The zero-point energy of springs on a square pyramid

Each site has a position x and a momentum p = −i∂/∂x. Enclose the lowest eigenvalue E₀ of
  (a) 2H = Σ pᵢ² + 2x₁² + 2x₂² + 2x₃² + 2x₄² + 3x₅² + 4(x₁ − x₂)² + 4(x₁ − x₄)² + 3(x₁ − x₅)² + 4(x₂ − x₃)² + 3(x₂ − x₅)² + 4(x₃ − x₄)² + 3(x₃ − x₅)² + 3(x₄ − x₅)²
  (b) 2H = Σ pᵢ² + 4x₁² + 4x₂² + 4x₃² + 4x₄² + 4x₅² + (x₁ − x₂)² + (x₁ − x₄)² + 3(x₁ − x₅)² + (x₂ − x₃)² + 3(x₂ − x₅)² + (x₃ − x₄)² + 3(x₃ − x₅)² + 3(x₄ − x₅)²
  (c) 2H = Σ pᵢ² + 4x₁² + 4x₂² + 4x₃² + 4x₄² + 4x₅² + 2(x₁ − x₂)² + 2(x₁ − x₄)² + 3(x₁ − x₅)² + 2(x₂ − x₃)² + 3(x₂ − x₅)² + 2(x₃ − x₄)² + 3(x₃ − x₅)² + 3(x₄ − x₅)²

Bounds are rounded outwards (lower ones down, upper ones up), and the rounded matrix W has its diagonal lowered where the proof needs it. Percentages come from the rounded numbers as printed.

(a) The potential is xᵀKx/2, with K = [[13, −4, 0, −4, −3], [−4, 13, −4, 0, −3], [0, −4, 13, −4, −3], [−4, 0, −4, 13, −3], [−3, −3, −3, −3, 15]]. Dropping the springs gives E₀ ≥ 2√2 + √3/2 ≥ 3.6944, and a product of Gaussians gives E₀ ≤ ½Σ√Kᵢᵢ = 2√13 + √15/2 ≤ 9.1476. The exact answer is ½ tr √K, so let W be a rounded, symmetric √K. With A = ∇ + Wx and R = K − W², 2H = A†·A + ΣWᵢᵢ + xᵀRx. If R is diagonally dominant then R ⪰ 0, and ½ tr W is a lower bound. The energy of the state exp(−xᵀWx/2) exceeds that by ¼ tr(RW⁻¹), which is at most (tr R)/(4w) if W ⪰ w > 0.

Keeping only the diagonal and the bonds, take W = [[3.1, −0.7, 0, −0.7, −0.5], [−0.7, 3.1, −0.7, 0, −0.5], [0, −0.7, 3.1, −0.7, −0.5], [−0.7, 0, −0.7, 3.1, −0.5], [−0.5, −0.5, −0.5, −0.5, 3.5]].
Then R = [[2.16, 0.09, −1.23, 0.09, −0.4], [0.09, 2.16, 0.09, −1.23, −0.4], [−1.23, 0.09, 2.16, 0.09, −0.4], [0.09, −1.23, 0.09, 2.16, −0.4], [−0.4, −0.4, −0.4, −0.4, 1.75]], whose diagonal dominates by 0.35, 0.35, 0.35, 0.35, 0.15. So E₀ ≥ 7.95. Gershgorin's discs give w = 1.2, and E₀ ≤ 7.95 + 10.39/(4·1.2) = 971/96 ≤ 10.1146, which does not improve on the earlier upper bound.

Take W = [[3.4, −0.66, −0.16, −0.66, −0.52], [−0.66, 3.4, −0.66, −0.16, −0.52], [−0.16, −0.66, 3.4, −0.66, −0.52], [−0.66, −0.16, −0.66, 3.4, −0.52], [−0.52, −0.52, −0.52, −0.52, 3.68]].
Then R = [[0.2728, 0.0064, −0.0536, 0.0064, −0.088], [0.0064, 0.2728, 0.0064, −0.0536, −0.088], [−0.0536, 0.0064, 0.2728, 0.0064, −0.088], [0.0064, −0.0536, 0.0064, 0.2728, −0.088], [−0.088, −0.088, −0.088, −0.088, 0.376]], whose diagonal dominates by 0.1184, 0.1184, 0.1184, 0.1184, 0.024. So E₀ ≥ 8.64. Gershgorin's discs give w = 1.4, and E₀ ≤ 8.64 + 1.4672/(4·1.4) = 8.902.

Hence 8.64 ≤ E₀ ≤ 8.902, a gap of 5.0% of the upper bound on what the springs add (8.902 − 3.6944 = 5.2076). Numerically (uncertified) E₀ ≈ 8.7468, so the upper bound has 59% of the slack.

(b) Now K = [[9, −1, 0, −1, −3], [−1, 9, −1, 0, −3], [0, −1, 9, −1, −3], [−1, 0, −1, 9, −3], [−3, −3, −3, −3, 16]]. Without springs, E₀ ≥ 5, and a product of Gaussians gives E₀ ≤ ½Σ√Kᵢᵢ = 8.

Keeping only the diagonal and the bonds, take W = [[2.8, −0.2, 0, −0.2, −0.5], [−0.2, 2.8, −0.2, 0, −0.5], [0, −0.2, 2.8, −0.2, −0.5], [−0.2, 0, −0.2, 2.8, −0.5], [−0.5, −0.5, −0.5, −0.5, 3.8]].
Then R = [[0.83, −0.13, −0.33, −0.13, 0.1], [−0.13, 0.83, −0.13, −0.33, 0.1], [−0.33, −0.13, 0.83, −0.13, 0.1], [−0.13, −0.33, −0.13, 0.83, 0.1], [0.1, 0.1, 0.1, 0.1, 0.56]], whose diagonal dominates by 0.14, 0.14, 0.14, 0.14, 0.16. So E₀ ≥ 7.5. Gershgorin's discs give w = 1.8, and E₀ ≤ 7.5 + 3.88/(4·1.8) = 1447/180 ≤ 8.0389, which does not improve on the earlier upper bound.

Take W = [[2.92, −0.22, −0.06, −0.22, −0.48], [−0.22, 2.92, −0.22, −0.06, −0.48], [−0.06, −0.22, 2.92, −0.22, −0.48], [−0.22, −0.06, −0.22, 2.92, −0.48], [−0.48, −0.48, −0.48, −0.48, 3.86]].
Then R = [[0.1428, 0.028, 0.0232, 0.028, 0.0144], [0.028, 0.1428, 0.028, 0.0232, 0.0144], [0.0232, 0.028, 0.1428, 0.028, 0.0144], [0.028, 0.0232, 0.028, 0.1428, 0.0144], [0.0144, 0.0144, 0.0144, 0.0144, 0.1788]], whose diagonal dominates by 0.0492, 0.0492, 0.0492, 0.0492, 0.1212. So E₀ ≥ 7.77. Gershgorin's discs give w = 1.94, and E₀ ≤ 7.77 + 0.75/(4·1.94) ≤ 7.8667.

Hence 7.77 ≤ E₀ ≤ 7.8667, a gap of 3.4% of the upper bound on what the springs add (7.8667 − 5 = 2.8667). Numerically E₀ ≈ 7.8378, so the lower bound has 70% of the slack.

(c) Now K = [[11, −2, 0, −2, −3], [−2, 11, −2, 0, −3], [0, −2, 11, −2, −3], [−2, 0, −2, 11, −3], [−3, −3, −3, −3, 16]]. Without springs, E₀ ≥ 5, and a product of Gaussians gives E₀ ≤ ½Σ√Kᵢᵢ = 2 + 2√11 ≤ 8.6333.

Keeping only the diagonal and the bonds, take W = [[3, −0.4, 0, −0.4, −0.5], [−0.4, 3, −0.4, 0, −0.5], [0, −0.4, 3, −0.4, −0.5], [−0.4, 0, −0.4, 3, −0.5], [−0.5, −0.5, −0.5, −0.5, 3.8]].
Then R = [[1.43, 0.15, −0.57, 0.15, 0], [0.15, 1.43, 0.15, −0.57, 0], [−0.57, 0.15, 1.43, 0.15, 0], [0.15, −0.57, 0.15, 1.43, 0], [0, 0, 0, 0, 0.56]], whose diagonal dominates by 0.56, 0.56, 0.56, 0.56, 0.56. So E₀ ≥ 7.9. Gershgorin's discs give w = 1.7, and E₀ ≤ 7.9 + 6.28/(4·1.7) = 150/17 ≤ 8.8236, which does not improve on the earlier upper bound.

Take W = [[3.22, −0.36, −0.08, −0.36, −0.48], [−0.36, 3.22, −0.36, −0.08, −0.48], [−0.08, −0.36, 3.22, −0.36, −0.48], [−0.36, −0.08, −0.36, 3.22, −0.48], [−0.48, −0.48, −0.48, −0.48, 3.86]].
Then R = [[0.1356, 0.0304, 0.0256, 0.0304, 0.0144], [0.0304, 0.1356, 0.0304, 0.0256, 0.0144], [0.0256, 0.0304, 0.1356, 0.0304, 0.0144], [0.0304, 0.0256, 0.0304, 0.1356, 0.0144], [0.0144, 0.0144, 0.0144, 0.0144, 0.1788]], whose diagonal dominates by 0.0348, 0.0348, 0.0348, 0.0348, 0.1212. So E₀ ≥ 8.37. Gershgorin's discs give w = 1.94, and E₀ ≤ 8.37 + 0.7212/(4·1.94) ≤ 8.4630.

Hence 8.37 ≤ E₀ ≤ 8.4630, a gap of 2.7% of the upper bound on what the springs add (8.463 − 5 = 3.463). Numerically E₀ ≈ 8.4326, so the lower bound has 67% of the slack.